The Hartree–Fock weight in 3-cyanopyridine, from energy moments

3-Cyanopyridine, C₆H₄N₂, is the planar ring N–CH–C(CN)–CH–CH–CH, numbered 1 to 6 in that order, with C7–N8 on C3. The ring atoms lie on a circle in the yz plane, with z pointing from its centre to N1 and numbers increasing from +z towards +y, and outside bonds are radial. It has N1–C2 = 1.33, C2–C3 = 1.41, C3–C4 = 1.41, C4–C5 = 1.39, C5–C6 = 1.40, C6–N1 = 1.33, C3–C7 = 1.44, C7–N8 = 1.16 and C–H = 1.09 Å. Ĥ is the Coulomb Hamiltonian of 8 π electrons (46 more are frozen) in 8 orbitals: π₁² π₂² π₃² π₄² of Hartree–Fock (RHF) in cc-pVDZ, and the 4 virtual π combinations closest to the STO-3G space. Its rounded integrals define a finite-basis problem, not the continuum one. Energies are in mEh, with totals counted from E(RHF) = −338.450 Eh. The Fock levels are π₁ −578, π₂ −500 (37% on C7), π₃ −404 (34% on C4), π₄ −367 (26% on C3), π₅ 150 (29% on C6), π₆ 190 (32% on C2), π₇ 335 (30% on C7) and π₈ 452 (23% on C3). Percentages are uncertified weights of orbitals on atoms and, below, of vectors in excitations i → a of the RHF determinant (only the largest are listed).

ψ is the lowest of 1764 ¹A′ states (in Cs), with energy E₀. Bound w = |⟨Φ|ψ⟩|², for the RHF determinant Φ, from its Lanczos coefficients a_k (diagonal) and b_k, which encode its energy moments, and a sharp floor under the second level. Bounds are rounded outwards. Widths are taken from the printed bounds; other table entries, intermediate steps and diagnostics use unrounded values.

As exceptions, (V/D)², the share of the variance and the share of the slack come from the printed numbers.

The second ¹A′ level (29% π₄ → π₆), rounded down, is β = 138. A verified Cholesky factorization of Ĥ − β plus a rank-one term proves that only ψ lies below it (this step needs the whole matrix, and is not timed below). So w is Φ's whole weight below 138. These are the heaviest excitations in ψ, each with the norm V and mean energy D of its part of ĤΦ, and the first-order weight (V/D)² (all uncertified):
excitation | coupling V | energy D | (V/D)² | weight in ψ
π₃ π₄ → π₅ π₆ | 78 | 759 | 0.011 | 0.013
π₃² → π₆² | 72 | 735 | 0.0096 | 0.011
π₄² → π₅² | 59 | 616 | 0.0092 | 0.010
π₂ π₄ → π₅ π₇ | 57 | 968 | 0.0035 | 0.0071
π₁ π₄ → π₅ π₈ | 60 | 1204 | 0.0025 | 0.0058

Their V² make up 27% of the variance, b₁² = 280.26². With a₁ = 0, Cantelli's inequality gives w ≥ 138²/(138² + 280.26²) ≈ 0.195. Next, a₂ = 887.52, so the Ritz values are 443.76 ∓ √(443.76² + 280.26²) = −81.09 and 968.61. As E₀ is below the first, averaging (Ĥ − 968.61)² in Φ gives w ≤ (280.26² + 968.61²)/1049.70² ≈ 0.923 (Gauss). For the other side, the pivots of the Lanczos matrix minus β start from d₁ = −138, with d₂ = 887.52 − 138 + 280.26²/138 = 1318.7. Closing the chain with a* = β + b₂²/d₂ = 138 + 440.26²/1318.7 = 285.0 makes β an eigenvalue, with the levels −138.3, 138 and 1172.8 (Gauss–Radau) and the lowest eigenvector (1, −0.4935, 0.5133). No spectrum with these moments has less weight below β (Chebyshev–Markov–Stieltjes), so w ≥ 1/(1 + 0.4935² + 0.5133²) ≈ 0.663.

Repeating this for 9 steps (10 ms to find a_k and b_k), the lowest levels also enclose E₀ (Lehmann, Ritz). The last column uses the uncertified w = 0.8761:
k | a_k | b_k | d_k | a* | E₀ ≥ | E₀ ≤ | w ≥ | w ≤ | width/(1 − w)
1 | 0 | 280 | −138 | −431 | −569.2 | 0 | 0.195 | 1 | 6.5
2 | 888 | 440 | 1319 | 285 | −138.4 | −81.0 | 0.663 | 0.923 | 2.1
3 | 1403 | 705 | 1118 | 582 | −105.3 | −92.3 | 0.811 | 0.895 | 0.68
4 | 1692 | 811 | 1110 | 731 | −99.0 | −95.3 | 0.853 | 0.883 | 0.24
5 | 2136 | 950 | 1405 | 780 | −97.2 | −96.0 | 0.868 | 0.879 | 0.089
6 | 2250 | 860 | 1471 | 640 | −96.55 | −96.29 | 0.8741 | 0.8770 | 0.023
7 | 1849 | 908 | 1208 | 820 | −96.424 | −96.346 | 0.87551 | 0.87647 | 0.0077
8 | 1891 | 970 | 1071 | 1016 | −96.395 | −96.366 | 0.87587 | 0.87627 | 0.0032
9 | 2144 | 940 | 1128 | 922 | −96.3847 | −96.3748 | 0.87601 | 0.87617 | 0.0013

At k = 3, 78% of the slack is in the lower bound, whose spectrum puts 0.11 at 138. The true second level has 9.2×10⁻⁸, and the heaviest excited levels have 0.0099 at 413 (7.9% π₃ π₄ → π₅ π₆), 0.012 at 441 (17% π₃ → π₇) and 0.013 at 460 (5.8% π₂ π₃ → π₆ π₇), uncertified. Lowering β to 21 or −50 would leave w ≥ 0.658 or 0.251. Knowing E₀ = −96.38 would give Eckart's w ≥ 138/234.38 ≈ 0.588, and Gordon's w ≤ 1/(1 + (96.38/280.26)²) ≈ 0.895, and then [0.838, 0.881] at k = 2, [0.866, 0.878] at k = 3 and [0.8736, 0.8765] at k = 4.